Raising a lower bound with many small moment matrices: 7 electrons in 5 orbitals of the methylperoxyl radical with its C–O2 bond stretched to 1.95 Å

The methylperoxyl radical (CH₃O₂, SMILES CO[O], with its heavy atoms numbered from the left), with its C–O2 bond stretched from 1.41 to 1.95 Å. Its heavy atoms lie in the xy plane. Bond lengths in Å: O2–O3 1.30. We keep 7 electrons in 5 localized ROHF/cc-pVDZ orbitals of the doublet, and freeze the other 18. Filled in the mean field: 1 = πz(O2–O3), 2 = p(O3), 3 = σ(C–O2). Half filled: 4 = πz*(O2–O3). Empty: 5 = σ*(C–O2).

Let a_p and b_p remove an up and a down electron from orbital p, and E_pq = a_p†a_q + b_p†b_q. Then H = Σ h_pq E_pq + ½ Σ (pq|rs) (E_pq E_rs − δ_qr E_ps) is defined by these rounded integrals, with h_pq = h_qp and (pq|rs) = (qp|rs) = (rs|pq). Any others are set to zero. That can drop small repulsion integrals, apart from their mean field, which we add to h. With that and the rounding, this H is only a model of the active space. Energies are in millihartree.
h11 = −3565, h22 = −3408, h33 = −3346, h44 = −3379, h55 = −2361, h14 = 49, h23 = −186, h25 = −123, h35 = 658
(11|11) = 681, (11|22) = 408, (11|33) = 555, (11|44) = 472, (11|55) = 415, (22|22) = 780, (22|33) = 320, (22|44) = 673, (22|55) = 275, (33|33) = 655, (33|44) = 357, (33|55) = 524, (44|44) = 720, (44|55) = 292, (55|55) = 550
(12|12) = 6, (13|13) = 34, (14|14) = 111, (15|15) = 13, (23|23) = 5, (24|24) = 34, (25|25) = 20, (34|34) = 7, (35|35) = 165, (45|45) = 4
(11|14) = 107, (11|23) = 23, (11|25) = 4, (11|35) = −175, (22|14) = −125, (22|23) = 17, (22|25) = 82, (22|35) = −60, (33|14) = 103, (33|23) = 8, (33|25) = −24, (33|35) = −123, (44|14) = −112, (44|23) = 17, (44|25) = 64, (44|35) = −84, (55|14) = 65, (55|23) = −10, (55|25) = −38, (55|35) = 11
(12|13) = 3, (12|24) = −14, (12|45) = −3, (13|15) = −19, (13|34) = 15, (13|45) = −9, (14|25) = −28, (14|35) = −48, (15|24) = −2, (15|34) = −8, (15|45) = 6, (23|25) = 4, (23|35) = −21, (24|45) = 6, (25|35) = −16, (34|45) = −4

E₀ is the lowest energy of this finite-basis H for 7 electrons with total spin 1/2. ⟨H⟩ is linear in the moments γ_pq = ⟨E_pq⟩ and Γ(pq|rs) = ⟨E_pq E_rs⟩ − δ_qr γ_ps, the spin-free one- and two-electron reduced density matrices (RDMs). As H is real, we can take the state to be real, with γ_pq = γ_qp and Γ(pq|rs) = Γ(rs|pq) = Γ(qp|sr). Minimizing ⟨H⟩ over all values of the moments that meet a chosen set of necessary conditions is a semidefinite program, and gives a lower bound (the variational 2-RDM method, or bootstrap).

Our operators are the excitations E_pq, the triplet excitations M_pq = √6 b_p†a_q, the singlet pairs S_pq = b_q a_p + b_p a_q, the triplet pairs T_pq = √6 a_q a_p, the hole pairs S† and T†, and c_p = √2 a_p and c†. The square roots only clear fractions. Averaging a state over all directions of its spin leaves γ and Γ unchanged, so we always do so, for trial states too. Then γ and Γ determine the averages of our operators' products. Normal ordering gives
⟨E_pq†E_rs⟩ = δ_pr γ_qs + Γ(qp|rs)
⟨M_pq†M_rs⟩ = 3δ_pr γ_qs − Γ(qp|rs) − 2Γ(qs|rp)
⟨S_pq†S_rs⟩ = Γ(pr|qs) + Γ(ps|qr)

The N-representability conditions that we impose are:
- Sum rules, two for the number of electrons and one for the total spin: Σ γ_pp = 7, Σ_r Γ(pq|rr) = 6γ_pq and Σ Γ(pq|qp) = −12.
- Box bounds: 0 ≤ γ_pp ≤ 2, 0 ≤ Γ(pp|qq) ≤ 4, and any other γ is within ±1 and Γ within ±2.
- ⟨A†A⟩ ≥ 0 for each single operator A above.
- The square O†O has ⟨O†O⟩ ≥ 0 for every real combination O of the operators in a chosen basis, so that their moment matrix ⟨A†B⟩ is positive semidefinite. It has a block for each type of operator, and the constant 1 counts as type E. Complete blocks give the P (S, T), Q (S†, T†) and G (E, M) conditions.

This H is small enough to diagonalize, so we do that first. To make a trial state, we take the main kets of the exact lowest state, and optimize and round their amplitudes. This trial state, which we don't normalize, gives an upper bound. In its kets, pq creates the singlet pair a_p†b_q† + a_q†b_p†, pp creates a_p†b_p†, and a lone p creates a_p†.
ψ = 100|11 22 33 4⟩ − 17|11 22 55 4⟩ − 9|25 33 44 1⟩ − 6|11 25 33 4⟩ + 5|11 22 35 4⟩ − 5|11 23 55 4⟩ + 4|22 33 44 1⟩ − 3|11 33 55 4⟩ − 3|22 35 44 1⟩ − 3|23 44 55 1⟩ + 2|11 22 34 5⟩ − 2|11 24 33 5⟩ − 2|33 44 55 1⟩ + |13 22 44 5⟩
Its energy is U ≈ −14046.385, and its correlation energy, counted from its first ket, is 39. The orbitals hold 1.98, 1.97, 1.93, 1.02 and 0.10 electrons. By the gap we mean U minus the lower bound, and by a gain or loss a rise or fall of the lower bound. We also solve with complete blocks beforehand, and use that bound and E₀ to judge our progress and decide when to stop.

We start with these operators in the basis:
Complete blocks: S†, T†
The bound is then −14169.7.

Small matrices are cheaper than large ones, so instead of enlarging that basis we now choose small sets of operators of one type, and require each set's own moment matrix to be positive semidefinite. Sets may overlap. A step can start a new set, extend one, or merge two, and its cost is the number of new entries below the diagonal. At each step we look for moves that would rule out the current minimizer, and shortlist them by cheap estimates that use ψ. We try each candidate by solving again, and keep the one that gains most for its cost. Those that we show or work through are picked afterwards: the best of each sort of move, and a random sample of the others. Choices are made before rounding, and ties or very near ties are broken arbitrarily. Gains, losses and computed bounds follow from the rounded gaps, so a very small gain or loss shows as zero. Moments, matrix entries, weights and other diagnostics are each rounded from unrounded values, so they can disagree in the last digits, or show as zero when small. Numbers are computed in floating point unless they are called proved. Proved bounds are rounded outwards, and the windows between them come from the printed numbers, as do percentages. By the minimizer we mean the optimal moments, taken near their analytic centre if they aren't unique.

Steps 1 to 5, showing only what we keep:
step | gap | choice | cost | gain
1 | 123.3 | start {S35, S55} | 1 | 45.7
2 | 77.6 | start {S25, S55} | 1 | 29.8
3 | 47.8 | merge {S35, S55} and {S25, S55} | 1 | 9.4
4 | 38.4 | start {M32, M33} | 1 | 6.6
5 | 31.8 | add S33 to {S25, S35, S55} | 3 | 5.7

The dual solution is a certificate: it writes ⟨H⟩ as the bound plus nonnegative terms, such as weighted squares. A term's slack is its value in ψ, so the slacks add up to the gap and show where the bound, or ψ, falls short. In a tight certificate, an operator's square can therefore have a large weight only if the operator nearly annihilates ψ. A certificate's split into squares isn't unique, so squares that we quote in different places can come from different splits.

Step 6. The gap is 26.07. We try 18 candidates, and show 4.
Slack in each block or other part of the certificate, leaving out any that rounds to zero: single operators 0.3, M 1.1, S 2.1, S† 9.5, T† 13.1.
Terms with most slack, taking at most one from each block: the square of T13† + 0.59 T12† − 0.3 T45† + 0.2 T24† + … with weight 70 has 10; the square of S33† − 0.7 S23† − 0.6 S25† + 0.46 S22† + … with weight 26 has 3.8; the square of S55 − 0.58 S25 + 0.49 S35 + 0.14 S33 with weight 75 has 2.1.
candidate | a violated O | ⟨O†O⟩ | in ψ | cost | gain
add M35 to {M32, M33} | M33 + 0.4 M35 − 0.3 M32 | −0.044 | 0.022 | 2 | 1.35
start {E25, E35, E41} | E35 + 0.9 E25 − 0.6 E41 | −0.25 | 0.17 | 3 | 6.04
start {E25, E44, E55} | E25 − 0.6 E55 + 0.4 E44 | −0.066 | 0.13 | 3 | 1.05
start {M52, M55} | M55 + 0.2 M52 | −0.16 | 0.18 | 1 | 0.51
We start {E25, E35, E41}.

Step 7. The gap is 20.03. We try 19 candidates, and show 7.
The minimizer has Γ(25|55) = 0.10 (0.01 in ψ; coefficient −76 in ⟨H⟩, counting every term with this moment), Γ(22|55) = 0.26 (0.15 in ψ), γ55 = 0.19, Γ(25|52) = 0.05 and Γ(55|55) = 0.14. For O = M25 + 0.8 M55,
⟨O†O⟩ = [3γ55 − 2Γ(22|55) − Γ(25|52)] + 0.64[3γ55 − 3Γ(55|55)] − 4.8Γ(25|55) = 0.00 + 0.10 − 0.48 = −0.38, against 0.040 in ψ.
candidate | a violated O | ⟨O†O⟩ | in ψ | cost | gain
add E22 to {E25, E35, E41} | E25 + 0.8 E35 − 0.4 E41 + 0.1 E22 | −0.034 | 0.075 | 3 | 0.77
add E23 to {E25, E35, E41} | E35 + 0.6 E25 + 0.4 E23 − 0.4 E41 | −0.025 | 0.10 | 3 | 0.88
add E44 to {E25, E35, E41} | E25 + 0.8 E35 − 0.4 E41 + 0.2 E44 | −0.047 | 0.082 | 3 | 0.94
add E53 to {E25, E35, E41} | E35 + 0.5 E25 − 0.3 E41 + 0.2 E53 | −0.039 | 0.034 | 3 | 2.29
start {E15, E42} | E15 + 0.3 E42 | −0.027 | 0.047 | 1 | 0.44
start {M22, M55} | M55 + 0.8 M22 | −0.21 | 0.036 | 1 | 1.10
start {M25, M55} | M25 + 0.8 M55 | −0.38 | 0.040 | 1 | 2.43
We start {M25, M55}.

Step 8. The gap is 17.60. We try 20 candidates, and show 5.
Slack by part: single operators 0.3, E 4.1, M 1.6, S 1.6, S† 5.1, T† 4.9.
The minimizer has Γ(45|45) = −0.089 (0.00 in ψ; coefficient 4 in ⟨H⟩), Γ(33|33) = 1.87, Γ(34|34) = 0.02, Γ(35|35) = −0.377, Γ(44|44) = 0.16 and Γ(55|55) = 0.096. For O = S55 + 0.5 S44 + 0.2 S33,
⟨O†O⟩ = 2Γ(55|55) + 0.5Γ(44|44) + 0.08Γ(33|33) + 2Γ(45|45) + 0.8Γ(35|35) + 0.4Γ(34|34) = 0.192 + 0.080 + 0.150 − 0.178 − 0.302 + 0.008 = −0.050, against 0.059 in ψ.
candidate | a violated O | ⟨O†O⟩ | in ψ | cost | gain
add the constant to {E25, E35, E41} | E25 + E35 − 0.4 E41 + 0.1 | −0.010 | 0.064 | 3 | 0.24
add E53 to {E25, E35, E41} | E35 + 0.4 E25 − 0.3 E41 + 0.2 E53 | −0.030 | 0.039 | 3 | 1.40
add M23 to {M32, M33} | M33 − 0.7 M32 − 0.3 M23 | −0.020 | 0.057 | 2 | 0.19
start {E12, E45} | E12 + E45 | −0.027 | 0.050 | 1 | 0.21
start {S33, S44, S55} | S55 + 0.5 S44 + 0.2 S33 | −0.050 | 0.059 | 3 | 0.02
We add E53 to {E25, E35, E41}.

Step 9. The gap is 16.20. We try 19 candidates, and show 6.
Terms with most slack: the square of S33† − 0.51 S23† + 0.44 S35† + 0.37 S22† + … with weight 55 has 3.0; the square of T15† + 0.24 T34† + 0.22 T24† − 0.18 T12† + … with weight 73 has 2.7.
candidate | a violated O | ⟨O†O⟩ | in ψ | cost | gain
add E44 to {E25, E35, E41, E53} | E25 + 0.8 E35 − 0.4 E41 + 0.2 E44 | −0.024 | 0.082 | 4 | 0.45
add M23 to {M32, M33} | M33 − 0.9 M32 − 0.6 M23 | −0.068 | 0.10 | 2 | 0.67
add S23 to {S25, S33, S35, S55} | S55 − 0.3 S23 + 0.2 S33 | −0.071 | 0.094 | 4 | 2.54
start {E42, E45} | E45 + 0.1 E42 | −0.018 | 0.038 | 1 | 0.03
start {E43, E45} | E45 − 0.3 E43 | −0.12 | 0.090 | 1 | 0.43
start {M25, M35, M53} | M25 − 0.3 M35 + 0.2 M53 | −0.046 | 0.078 | 3 | 0.27
We add S23 to {S25, S33, S35, S55}.

Step 10. The gap is 13.66. We try 20 candidates, and show 7.
candidate | a violated O | ⟨O†O⟩ | in ψ | cost | gain
add E22 to {E25, E35, E41, E53} | E25 − 0.4 E41 + 0.15 E22 | −0.022 | 0.11 | 4 | 0.45
add E33 to {E25, E35, E41, E53} | E25 + 0.5 E35 − 0.4 E41 + 0.1 E33 | −0.032 | 0.068 | 4 | 0.47
add E44 to {E25, E35, E41, E53} | E25 + 0.5 E35 − 0.4 E41 + 0.2 E44 | −0.045 | 0.075 | 4 | 0.78
start {E42, E43, E45} | E45 − 0.3 E43 + 0.2 E42 | −0.10 | 0.10 | 3 | 0.58
start {E43, E45} | E45 − 0.3 E43 | −0.069 | 0.090 | 1 | 0.36
start {E43, E45, E54} | E45 − 0.3 E43 + 0.1 E54 | −0.082 | 0.10 | 3 | 0.44
start {S33, S44, S55} | S55 + 0.6 S44 + 0.2 S33 | −0.057 | 0.068 | 3 | 0.01
We start {E43, E45}.

Step 11. The gap is 13.30. We try 21 candidates, and show 6.
candidate | a violated O | ⟨O†O⟩ | in ψ | cost | gain
add E44 to {E25, E35, E41, E53} | E25 + 0.5 E35 − 0.4 E41 + 0.2 E44 | −0.048 | 0.075 | 4 | 0.74
add E52 to {E25, E35, E41, E53} | E35 + 0.4 E25 − 0.23 E41 + 0.15 E53 − 0.06 E52 | −0.0048 | 0.014 | 4 | 0.37
add E42 to {E43, E45} | E45 + 0.2 E42 − 0.2 E43 | −0.031 | 0.064 | 2 | 0.22
add M22 to {M25, M55} | M55 + 0.9 M25 + 0.5 M22 | −0.067 | 0.036 | 2 | 0.38
start {E12, E15} | E12 + 0.5 E15 | −0.016 | 0.012 | 1 | 0.17
start {E12, E45} | E12 + 0.4 E45 | −0.0078 | 0.017 | 1 | 0.11
We add M22 to {M25, M55}.

Step 12. The gap is 12.92. We try 22 candidates, and show 5.
candidate | a violated O | ⟨O†O⟩ | in ψ | cost | gain
add E22 to {E25, E35, E41, E53} | E25 − 0.4 E41 + 0.15 E22 | −0.024 | 0.11 | 4 | 0.46
add E44 to {E25, E35, E41, E53} | E25 + 0.5 E35 − 0.4 E41 + 0.2 E44 | −0.047 | 0.075 | 4 | 0.84
add E42 to {E43, E45} | E45 + 0.2 E42 − 0.2 E43 | −0.031 | 0.064 | 2 | 0.21
start {E12, E15} | E12 + 0.5 E15 | −0.016 | 0.012 | 1 | 0.17
start {E12, E45} | E12 + 0.4 E45 | −0.0076 | 0.017 | 1 | 0.11
We add E44 to {E25, E35, E41, E53}.

Step 13. The gap is 12.08. We try 19 candidates, and show 7.
Terms with most slack: the square of E35 + 0.6 E25 − 0.29 E41 + 0.14 E53 + … with weight 111 has 2.5; the square of T15† + 0.23 T24† + 0.19 T34† − 0.19 T12† + … with weight 76 has 2.5; the square of S35† + 0.63 S33† + 0.47 S22† + 0.43 S11† + … with weight 45 has 2.2.
The minimizer has Γ(45|54) = −0.13 (−0.05 in ψ; coefficient 4 in ⟨H⟩) and γ22 = 1.90 (1.97 in ψ). For A = E12, B = E45 and C = E43,
⟨A†A⟩ = γ22 + Γ(12|21) = 0
⟨A†B⟩ = Γ(12|54) = −0.014, ⟨B†B⟩ = γ55 + Γ(45|54) = 0.037
⟨A†C⟩ = Γ(12|34) = −0.008, ⟨B†C⟩ = γ35 + Γ(34|45) = 0.186, ⟨C†C⟩ = γ33 + Γ(34|43) = 0.93
So O = A + B − 0.2C has ⟨O†O⟩ = −0.025, against 0.063 in ψ.
candidate | a violated O | ⟨O†O⟩ | in ψ | cost | gain
add E12 to {E43, E45} | E12 + E45 − 0.2 E43 | −0.025 | 0.063 | 2 | 0.25
add E54 to {E43, E45} | E45 − 0.2 E43 + 0.1 E54 | −0.019 | 0.066 | 2 | 0.10
add E55 to {E25, E35, E41, E44, E53} | E25 − 0.4 E55 − 0.3 E41 + 0.3 E44 − 0.1 E53 | −0.021 | 0.080 | 5 | 0.22
add M23 to {M32, M33} | M33 − 0.6 M32 − 0.3 M23 | −0.017 | 0.045 | 2 | 0.14
add S44 to {S23, S25, S33, S35, S55} | S55 + 0.7 S44 + 0.2 S33 | −0.17 | 0.079 | 5 | 0.36
start {E15, E42} | E15 + 0.2 E42 | −0.019 | 0.015 | 1 | 0.20
start {E15, E42, E45} | E15 + 0.7 E45 + 0.3 E42 | −0.080 | 0.050 | 3 | 0.22
We start {E15, E42}.

Step 14. The gap is 11.88. We try 18 candidates, and show 6.
The minimizer has Γ(45|54) = −0.14 (−0.05 in ψ; coefficient 4 in ⟨H⟩) and Γ(34|45) = 0.11 (0.01 in ψ; coefficient −8 in ⟨H⟩). For A = E45, B = E12 and C = E43,
⟨A†A⟩ = γ55 + Γ(45|54) = 0.029
⟨A†B⟩ = Γ(12|54) = −0.0107, ⟨B†B⟩ = γ22 + Γ(12|21) = 0.007
⟨A†C⟩ = γ35 + Γ(34|45) = 0.163, ⟨B†C⟩ = Γ(12|34) = −0.005, ⟨C†C⟩ = γ33 + Γ(34|43) = 0.93
So O = A + 0.7B − 0.2C has ⟨O†O⟩ = −0.0092, against 0.058 in ψ.
candidate | a violated O | ⟨O†O⟩ | in ψ | cost | gain
merge {E43, E45} and {E15, E42} | E45 + 0.3 E15 + 0.2 E42 − 0.2 E43 | −0.020 | 0.062 | 4 | 0.18
add E12 to {E43, E45} | E45 + 0.7 E12 − 0.2 E43 | −0.0092 | 0.058 | 2 | 0.11
add E42 to {E43, E45} | E45 − 0.2 E43 + 0.1 E42 | −0.016 | 0.050 | 2 | 0.15
add E54 to {E15, E42} | E15 + 0.2 E42 + 0.1 E54 | −0.017 | 0.025 | 2 | 0.23
start {S33, S44, S55} | S55 + 0.7 S44 + 0.2 S33 | −0.19 | 0.079 | 3 | 0.11
start {S44, S55} | S55 + 0.8 S44 | −0.10 | 0.19 | 1 | 0.02
We add E54 to {E15, E42}.

Step 15. The gap is 11.65. We try 18 candidates, and show 7.
The minimizer has Γ(45|54) = −0.14 (−0.05 in ψ; coefficient 4 in ⟨H⟩) and Γ(34|45) = 0.12 (0.01 in ψ; coefficient −8 in ⟨H⟩). For A = E45, B = E43 and C = E42,
⟨A†A⟩ = γ55 + Γ(45|54) = 0.030
⟨A†B⟩ = γ35 + Γ(34|45) = 0.166, ⟨B†B⟩ = γ33 + Γ(34|43) = 0.92
⟨A†C⟩ = γ25 + Γ(24|45) = −0.117, ⟨B†C⟩ = γ23 + Γ(24|43) = 0.02, ⟨C†C⟩ = γ22 + Γ(24|42) = 0.91
So O = A − 0.2B + 0.1C has ⟨O†O⟩ = −0.015, against 0.050 in ψ.
candidate | a violated O | ⟨O†O⟩ | in ψ | cost | gain
merge {E43, E45} and {E15, E42, E54} | E45 − 0.2 E43 + 0.1 E15 + 0.1 E42 + 0.1 E54 | −0.021 | 0.061 | 6 | 0.20
merge {M32, M33} and {M22, M25, M55} | M33 − 0.6 M25 − 0.6 M55 − 0.5 M32 − 0.3 M22 | −0.030 | 0.053 | 6 | 0.09
add E12 to {E43, E45} | E45 + 0.7 E12 − 0.2 E43 | −0.0089 | 0.058 | 2 | 0.07
add E15 to {E43, E45} | E45 − 0.5 E15 − 0.2 E43 | −0.017 | 0.046 | 2 | 0.06
add E42 to {E43, E45} | E45 − 0.2 E43 + 0.1 E42 | −0.015 | 0.050 | 2 | 0.13
add S44 to {S23, S25, S33, S35, S55} | S55 + 0.5 S44 + 0.2 S33 − 0.1 S23 | −0.053 | 0.039 | 5 | 0.19
start {E14, E52} | E14 − 0.2 E52 | −0.010 | 0.032 | 1 | 0.07
We start {E14, E52}.

Step 16. The gap is 11.58. We try 20 candidates, and show 5.
Slack by part: E 3.5, M 0.5, S 0.9, S† 3.3, T† 3.4.
candidate | a violated O | ⟨O†O⟩ | in ψ | cost | gain
merge {E43, E45} and {E15, E42, E54} | E45 − 0.2 E43 − 0.1 E15 + 0.1 E42 + 0.1 E54 | −0.026 | 0.059 | 6 | 0.19
merge {E25, E35, E41, E44, E53} and {E14, E52} | E14 − 0.5 E25 + 0.2 E41 − 0.2 E52 | −0.019 | 0.037 | 10 | 0.84
add E42 to {E43, E45} | E45 − 0.2 E43 + 0.1 E42 | −0.013 | 0.050 | 2 | 0.10
add M35 to {M32, M33} | M33 − 0.5 M32 + 0.3 M35 | −0.018 | 0.026 | 2 | 0.13
start {S33, S44, S55} | S55 + 0.6 S44 + 0.2 S33 | −0.070 | 0.068 | 3 | 0.03
We merge {E25, E35, E41, E44, E53} and {E14, E52}.

Step 17. The gap is 10.74. We try 19 candidates, and show 5.
candidate | a violated O | ⟨O†O⟩ | in ψ | cost | gain
merge {E43, E45} and {E15, E42, E54} | E45 + 0.4 E15 + 0.2 E42 − 0.2 E43 + 0.2 E54 | −0.041 | 0.10 | 6 | 0.31
add the constant to {E14, E25, E35, E41, E44, E52, E53} | E35 + 0.6 E25 + 0.5 E44 − 0.2 E41 + 0.15 E53 − 0.5 | −0.020 | 0.010 | 7 | 1.20
add E33 to {E14, E25, E35, E41, E44, E52, E53} | E35 − 0.5 E14 + 0.3 E44 + 0.22 E53 − 0.2 E33 − 0.1 E41 | −0.012 | 0.0066 | 7 | 0.54
start {M22, M33, M35} | M33 + 0.5 M22 + 0.5 M35 | −0.058 | 0.031 | 3 | 0.07
start {S33, S44, S55} | S55 + 0.8 S44 + 0.2 S33 | −0.20 | 0.092 | 3 | 0.13
We add the constant to {E14, E25, E35, E41, E44, E52, E53}.

Step 18. The gap is 9.54. We try 20 candidates, and show 6.
The minimizer has Γ(45|54) = −0.15 (−0.05 in ψ; coefficient 4 in ⟨H⟩) and Γ(34|45) = 0.10 (0.01 in ψ; coefficient −8 in ⟨H⟩). For A = E45, B = E43 and C = E54,
⟨A†A⟩ = γ55 + Γ(45|54) = 0.027
⟨A†B⟩ = γ35 + Γ(34|45) = 0.157, ⟨B†B⟩ = γ33 + Γ(34|43) = 0.92
⟨A†C⟩ = Γ(45|45) = −0.103, ⟨B†C⟩ = Γ(34|54) = 0.01, ⟨C†C⟩ = γ44 + Γ(45|54) = 0.90
So O = A − 0.2B + 0.1C has ⟨O†O⟩ = −0.011, against 0.066 in ψ.
candidate | a violated O | ⟨O†O⟩ | in ψ | cost | gain
merge {M32, M33} and {M22, M25, M55} | M33 + 0.8 M55 + 0.7 M22 + 0.4 M25 | −0.12 | 0.014 | 6 | 0.26
add E54 to {E43, E45} | E45 − 0.2 E43 + 0.1 E54 | −0.011 | 0.066 | 2 | 0.07
add E22 to {1, E14, E25, E35, E41, E44, E52, E53} | E14 − 0.9 E44 − 0.5 E22 − 0.5 E25 − 0.1 E52 + 1.8 | −0.044 | 0.018 | 8 | 3.94
add E55 to {1, E14, E25, E35, E41, E44, E52, E53} | E14 − E44 − 0.7 E25 + 0.5 E55 − 0.2 E52 + 0.9 | −0.055 | 0.064 | 8 | 2.43
add S14 to {S23, S25, S33, S35, S55} | S55 + 0.5 S35 − 0.3 S25 + 0.2 S14 + 0.15 S33 | −0.028 | 0.054 | 5 | 0.38
start {M22, M33, M55} | M33 + 0.7 M22 + 0.6 M55 | −0.083 | 0.010 | 3 | 0.15
We add E22 to {1, E14, E25, E35, E41, E44, E52, E53}.

Steps 19 to 25, showing only what we keep:
step | gap | choice | cost | gain
19 | 5.60 | add E55 to {1, E14, E22, E25, E35, E41, E44, E52, E53} | 9 | 0.99
20 | 4.61 | start {E15, E45} | 1 | 0.08
21 | 4.53 | add E42 to {E43, E45} | 2 | 0.12
22 | 4.41 | add M33 to {M22, M25, M55} | 3 | 0.12
23 | 4.29 | merge {E15, E42, E54} and {E15, E45} | 2 | 0.09
24 | 4.20 | add S14 to {S23, S25, S33, S35, S55} | 5 | 0.21
25 | 3.99 | add E11 to {1, E14, E22, E25, E35, E41, E44, E52, E53, E55} | 10 | 0.43

We stop here to keep the program small. We end with 6 sets and 86 entries, for which the bound is −14049.95 and the gap is 3.56:
set | loss if removed
E42, E43, E45 | 0.54
E15, E42, E45, E54 | 0.22
1, E11, E14, E22, E25, E35, E41, E44, E52, E53, E55 | 20.69
M32, M33 | 0.00
M22, M25, M33, M55 | 0.35
S14, S23, S25, S33, S35, S55 | 3.30
Merging all the sets of each type would take 145 entries and leave a gap of 3.52.

Completing every block, which gives all of P, Q and G, would leave a gap of 1.832. Adding the T1 and T2 conditions as well, ⟨O†O + OO†⟩ ≥ 0 for every cubic O, would leave 0.417.

The sum-of-squares certificate for the conditions that we chose, rounded to rational numbers and verified in exact arithmetic, proves E₀ ≥ −14049.95. These are some of its main squares:
weight | operator | slack
260 | E35 − 0.2 E11 − 0.19 E14 + 0.18 E53 + … | 0.51
178 | E14 − 0.82 E44 − 0.69 E22 + 2.4 + … | 0.23
114 | T24† − 0.26 T15† + 0.22 T34† + 0.22 T12† + … | 0.12
85 | S13† + 0.35 S12† − 0.32 S15† + 0.25 S34† + … | 0.39
62 | S33† − 0.43 S35† + 0.35 S23† − 0.15 S25† + … | 0.04
56 | S55 + 0.54 S35 − 0.17 S25 + 0.15 S33 + … | 0.32
To see why E35 and E53 go together, note that E35|11 22 55 4⟩ = E53|11 22 33 4⟩. These kets have amplitudes −17 and 100 in ψ, so they cancel in E35 + 0.17 E53. Its square averages to 0.018 in ψ, against 0.071 for E35 alone.
Since E14 puts an electron into the nearly full πz(O2–O3), it nearly annihilates ψ, and its square averages to only 0.021 there.
The operator T34† + 2.4 T24† puts an electron into the combination of orbitals φ3 + 2.4φ2 (where φ_p is orbital p), which already holds 1.98 electrons. So its square averages to only 0.033 in ψ, against 0.10 for T34† alone.

With the trial state, we have proved −14049.95 ≤ E₀ ≤ −14046.38, a window of 3.57, or 9.2% of ψ's correlation energy. Our earlier diagonalization gave E₀ ≈ −14046.73, so the lower bound is off by 3.22 and the upper by 0.35.